Exactly solvable pieces for the mixed-spin (1, 1/2) Heisenberg model on the two-sublattice square lattice

Spins 1 (A sites) and 1/2 (B sites) sit on the infinite square lattice. Its 2D cell has two sites (A, B), and B(1,0) is B shifted by (1,0) cells. Each cell's four bonds are equivalent, with J = 1: A–B, A–B(1,0), A–B(0,1), A–B(1,1).
H = Σ J Sᵢ·Sⱼ counts each bond once, with ħ = 1. Bound the ground-state energy per site, e.

Decimal bounds are rounded outwards (lower ones down, upper ones up). Gaps and percentages come from the printed numbers.

Let c be the mean of ⟨S·S⟩ over the bonds. There are 2 bonds per site, so e = 2c. An operator inequality on a small piece, averaged over its symmetry copies, constrains c in any state. Minimizing e under such constraints gives a lower bound. A piece's sites are numbered as listed, and a sum of spins shares its letter with its quantum number.

Single bonds allow −1 ≤ c ≤ 1/2 for spins 1/2 and 1, so e ≥ −2, with the optimum c = −1.

Stars.
(a) On the four-arm star {B, A, A(−1,0), A(0,−1), A(−1,−1)}, K = S₂+S₃+S₄+S₅ and T = S₁+K give S₁·K = (1/2)T(T+1) − (1/2)K(K+1) − 3/8, with minimum −5/2 at (K, T) = (4, 7/2) (next −2 at (3, 5/2), then −3/2 at (2, 3/2)). Its four bonds give 4c ≥ −5/2, which the last optimum's −4 violates.
By (a), e = (1/2)(4c) ≥ −5/4, now at c = −5/8.

Complete multipartite pieces.
(b) On the square {B(1,0), B(1,1), A, A(1,0)} (opposite corners first), K = S₁+S₂, L = S₃+S₄ and T = K+L give K·L = (1/2)T(T+1) − (1/2)L(L+1) − (1/2)K(K+1), with minimum −3 at (K, L, T) = (1, 2, 1) (next −2 at (1, 1, 0)). Its four bonds give 4c ≥ −3, which the last optimum's −5/2 satisfies.
They gain nothing, as c = −5/8 still satisfies the one inequality kept for these pieces.

Trial states give upper bounds.
Put B down and A up in every cell. Then 4 of 4 bonds are antiparallel, so c = −1/2 and e ≤ −1.
On each antiparallel bond, with i up and j down, now apply exp(−2iθ SˣᵢSʸⱼ), and write s = sin θ, u = cos θ. These gates commute, and a partner of spin S shortens a site's mean spin by u^(2S). Summing 2S over a site's partners gives m = 4 (A) and 8 (B). With g = uᵐ⁻¹, a gated bond's ⟨S·S⟩ is multiplied by gᵢgⱼ + s(gᵢ + gⱼ):
  c = −(1/2)u¹⁰ − (1/2)su³ − (1/2)su⁷
At s = 0.18, c ≈ −0.5899 and e ≤ −1.1798.

Each row keeps the pieces above it, except in the last column. Gaps run from the exact fractions above to the −1.1798 of the gated state, relative to its magnitude.
pieces added | inequalities kept for these pieces (the strongest for each left side) | e ≥ | gap | e ≥ from these and single bonds
single bonds | 2 | −2.0000 | 70% | −2.0000
stars | 1 | −1.2500 | 6.0% | −1.2500
complete multipartite pieces | 1 | −1.2500 | 6.0% | −1.5000
The last column also rests on:
  for complete multipartite pieces, e = (1/2)(4c) ≥ −3/2

So −1.2500 ≤ e ≤ −1.1798.